Frustrating spins 1/2 on a polyhedron of 6 triangles and 3 quadrilaterals

All 8 sites have spin s = 1/2. H = Σ J Sᵢ·Sⱼ over 15 bonds:
J = 2 on 1–2, 1–4, 2–3, 2–7, 3–4, 4–5, 5–6, 6–7
J = 1 on 6–8
J = x on 1–8, 3–5, 3–7, 5–7, 5–8, 7–8
As x rises from 0, bound the first point x* at which the ground state's total spin changes.

Bounds are rounded outwards (lower ones down, upper ones up), and the intercepts and slopes of the states' lines are rounded up. Percentages come from the printed bounds.

Write H = A + xB. For x ≤ 0, Lieb–Mattis applies to the sublattices {1,3,5,7,8} and {2,4,6}, of spins 5×1/2 = 5/2 and 3×1/2 = 3/2, so S = 1. Let E be the lowest energy with S = 1, and F that of the other 4 sectors. Certified diagonalization (<0.1 s) gives, at x = 0:
S | multiplets | energy ≥ | slope ⟨B⟩ ≤
0 | 14 | −6.491 | −0.431
1 | 28 | −6.869 | 1.186
2 | 20 | −4.484 | 1.151
3 | 7 | −0.633 | 1.378
4 | 1 | 4.249 | 1.501

Split B into solvable pieces, with S(…) summing spins:
  S₈·S(1,5,7) ≥ −(1/2)×(3/2 + 1) = −1.25
  0.5 S(3,5,7)² ≥ 0.5×(1/2)×(3/2) = 0.375
Subtract the squares' s(s+1) terms, 1.5×0.75 = 1.125. So B ≥ −1.25 + 0.375 − 1.125 = −2. By Weyl, F ≥ −6.491 − 2x while E's state at x = 0 gives E ≤ −6.868 + 1.186x, so x* ≥ 0.377/3.186 ≥ 0.118.

E and F are concave, so they lie above their chords and below their states' lines ⟨A⟩ + x⟨B⟩. The spin holds while one of E's lines is under F's chords, and has changed once one of F's lines is under E's chords. A coarse scan first finds the spin changed at x = 0.5, so start there.
x = 0.5: E ≥ −6.324 with line −6.803 + 0.96x, and F ≥ −6.737 (S = 0) with line −6.46 − 0.552x.
  −6.868 + 1.186x minus F's chord is −0.377 at 0 and 0.462 at 0.5, so x* ≥ 0.5×0.377/0.839 ≥ 0.224.
  −6.46 − 0.552x minus E's chord is 0.409 at 0 and −0.412 at 0.5, so x* ≤ 0.5×0.409/0.821 ≤ 0.250.
x = 0.24: E ≥ −6.5937 with line −6.8584 + 1.1034x, and F ≥ −6.6009 (S = 0) with line −6.4829 − 0.4911x.
  −6.8584 + 1.1034x minus F's chord is −0.3674 at 0 and 0.007316 at 0.24, so x* ≥ 0.24×0.3674/0.374716 ≥ 0.2353.
  −6.4829 − 0.4911x minus E's chord is 0.3861 at 0 and −0.007064 at 0.24, so x* ≤ 0.24×0.3861/0.393164 ≤ 0.2357.

So 0.2353 ≤ x* ≤ 0.2357. The width is 0.17% of the lower end, and Weyl's bound reached 50% of that end. To first order in x, S = 0 would cross at (−6.491 + 6.869)/(1.186 + 0.431) ≈ 0.234. Classical spins start to cant near 0.253. Further diagonalization finds a ground state with S = 0 at x = 0.237, 0.5, 1, 1.5, 2 and 3; S = 1 at x = 5 and 10.